Ground state of 23 particles with the Yukawa repulsion exp(−3r)/r in a hard-walled disc

23 identical classical particles are confined to the disc ρ ≤ 1 in 2 dimensions. Each of the 253 pairs adds v = exp(−3r)/r, with r the straight-line distance. Enclose the lowest energy E₀ over all configurations.

Bounds, including the cost of any other n, are rounded outwards (lower ones down, upper ones up). Gaps come from the printed bounds.

The tangent in r² at r = 1.45 gives v ≥ 0.032712 − 0.011326r² (rounded outwards). All points lie in a ball of squared radius 1, so Σ_pairs r² ≤ 529, and E₀ ≥ 2.2. A regular 23-gon at ρ = 1 has the distances 0.272, 0.54, 0.797, 1.039, 1.262, 1.462, 1.634, 1.776, 1.885, 1.958, 1.995. Unrounded, they give v = 1.62, 0.367, 0.115, 0.0426, 0.0180, 0.00853, 0.00455, 0.00274, 0.00186, 0.00144, 0.00126, so E₀ ≤ 50.3.

The best of 600 numerical descents (2 mirror lines), with its particles grouped by ρ, and with distances and energies from the unrounded positions:
particles | ρ | azimuths φ (°) | nearest r | Σv within
1 | 0 | – | 0.518 | 0
6 | 0.518 | 0 60 120 180 240 300 | 0.48 to 0.49 | 3.0325
16 | 1 | 0 23 45 68 90 112 135 157 180 203 225 248 270 292 315 337 | 0.39 | 15.6353
Pairs between rows add 2.4495 (1 with 2), 0.7966 (1 with 3), 10.3753 (2 with 3). The total, verified and rounded up, gives E₀ ≤ 32.290.

Let K(x, x′) = Σ_m K_m(ρ, ρ′) cos m(φ − φ′). If each K_m is a positive semidefinite form in a few functions of ρ, then Σ_ij K, with i = j included, is a sum of squares. Subtracting it and sharing the one-body terms among the pairs gives E₀ ≥ 253 min [v − 2K(x, x′) + W(x) + W(x′)] with W = −K(x, x)/22. With functions adapted to the trial configuration above, a semidefinite program picks K at sampled positions, and the minimum is then bounded rigorously on small cells that cover all positions. Its dual, the relaxed optimum, is a pair distribution that no configuration need have. The table gives its (uncertified) particle count and mean ρ in zones cut midway between the rows above. Gaps are relative to 23a|v′(a)| = 40.1, with a = 0.388 the median nearest distance.
functions for m = 0, 1, … | relaxed optimum | lower bound | gap | seconds
3 2 1 1 1 | 1.5 at 0.24, 1.59 at 0.54, 19.91 at 1 | 17.6 | 37% | 4.3
4 3 2 2 2 1 1 | 0.09 at 0.16, 3.84 at 0.38, 19.07 at 1 | 25.84 | 16% | 4.9
6 4 4 3 3 2 2 2 1 1 1 1 | 1 at ≈0, 5.81 at 0.52, 16.19 at 1 | 31.836 | 1.1% | 7.4
8 6 6 5 5 4 4 3 3 3 2 2 2 1 1 1 1 | 1 at ≈0, 6.04 at 0.52, 15.96 at 1 | 32.261 | 0.072% | 14
10 9 8 7 7 7 6 6 5 5 4 4 4 3 3 2 2 2 2 1 1 1 1 1 | 1 at ≈0, 6.01 at 0.52, 15.99 at 1 | 32.265 | 0.062% | 19

A harmonic costs nothing on a thin ring where its own sum vanishes. On the trial's largest row, the unrounded angles give Σ_ij cos m(φ − φ′) = 0, 2×10⁻⁹, 0, 4×10⁻⁵, 0, 0.02, 0, 0, 0, 0.04, 0, 0.0003, 0, 6×10⁻⁷ for m = 1 to 14. Most of the best kernel's gap of 0.025 is lost in passing from sampled positions to whole cells.

The number n of particles with ρ < 0.25 is 1 in the trial and 1 in the best kernel's relaxed optimum. Once n is fixed, pairs with two, one or no particles there can have separate minima. For n = 1 a new kernel gives 22 × 0.133505 + 231 × 0.126966 ≥ 32.266. One more kernel is made for n = 0 and one for n = 2 to 23 together (57 s in all), and each n takes the best bound from any kernel, the earlier ones included:
n | E, at least
0 | 32.638
1 | 32.266
2 | 32.734
3 | 33.193
4 to 23 | 33.631
Every ground state thus has n = 1, and any other n costs at least 0.34 more. In all, 32.266 ≤ E₀ ≤ 32.290, a gap of 0.060% against the tangent's 75%.